Bounds on the magnetization curve of the spin-1/2 Heisenberg antiferromagnet on the diamond lattice

Spins 1/2 sit on the infinite diamond lattice. Its 3D cell has two sites (A1, A2), and A2(1,0,0) is A2 shifted by (1,0,0) cells. Each cell's four bonds are equivalent, with J = 1: A1–A2, A1–A2(1,0,0), A1–A2(0,1,0), A1–A2(0,0,−1).
H = Σ J Sᵢ·Sⱼ − h Σ Sᶻᵢ counts each bond once, with ħ = 1. Bound the ground-state energy per site e at every h ≥ 0, and the field h* at which all spins become polarized.

Decimal bounds and ranges are rounded outwards (lower ends down, upper ends up). Gaps come from the rounded bounds.

Let c be the mean of ⟨S·S⟩ over the bonds, and m that of ⟨Sᶻ⟩. Then e = 2c − hm. A piece with total spin T has Tᶻ ≤ T, so any rising line under its levels, plotted against T, is an operator inequality in Tᶻ. Averaged over the piece's symmetry copies, it holds for these means in any state. S₁, S₂, … are a piece's spins as listed, and a sum of spins shares its letter with its quantum number.

The bond A1–A2 has levels −3/4, 1/4 at T = 0, 1, so c ≥ max[−3/4, 2m − 3/4].
(a) On the four-arm star {A1, A2, A2(1,0,0), A2(0,1,0), A2(0,0,−1)}, K = S₂+S₃+S₄+S₅ and T = S₁+K give S₁·K = (1/2)T(T+1) − (1/2)K(K+1) − 3/8. Its lowest level for each T is −1, −3/2, 1 at T = 1/2, 3/2, 5/2, and Tᶻ averages to 5m. So
  4c ≥ max[−3/2, (25/2)m − 21/4].

Minimizing e under these, with c ≤ 1/4 and |m| ≤ 1/2, gives a broken line:
h | optimal c | optimal m | e ≥
0 to 4 | −3/8 | 3/16 | −3/4 − (3/16)h
above 4 | 1/4 | 1/2 | 1/2 − (1/2)h
As e is concave in h, and its slope is at least −1/2, only the corners need proof, each by a positive combination of the inequalities:
  h = 0: e = 2c ≥ −3/4
  h = 4: e = 2(c − 2m) ≥ −3/2

Trial states give upper bounds. In the cone state the spins have azimuth 0° at A1, 180° at A2 in every cell, and one polar angle θ. So e ≤ −(1/2) sin²θ + (1/2) cos²θ − (1/2)h cos θ, which is least at cos θ = (1/4)h, up to 1.
State 1 has A1 down and the rest up: c = −1/4 and m = 0, so e ≤ −1/2.
State 2 has all spins up: c = 1/4 and m = 1/2, so e ≤ 1/2 − (1/2)h.

The pieces are added one at a time below. Gaps are relative to 0.500, the size of the trial energy at h = 0. The last column is what the inequalities allow once e is at most the trial energy, before that is rounded.
h | e ≥ from bonds | with (a) | e ≤ | gap | m over its saturated value
0 | −1.500 | −0.750 | −0.500 (state 1) | 50% | ≤ 0.50
1 | −1.500 | −0.938 | −0.562 (cone) | 75% | ≤ 0.63
2 | −1.500 | −1.125 | −0.750 (cone) | 75% | ≤ 0.75
3 | −1.500 | −1.313 | −1.062 (cone) | 50% | 0.20 to 0.88

Above h = 4 the lower bound equals the polarized state's energy, so h* ≤ 4. The cone is lower than that state up to h = 4. So h* = 4 exactly.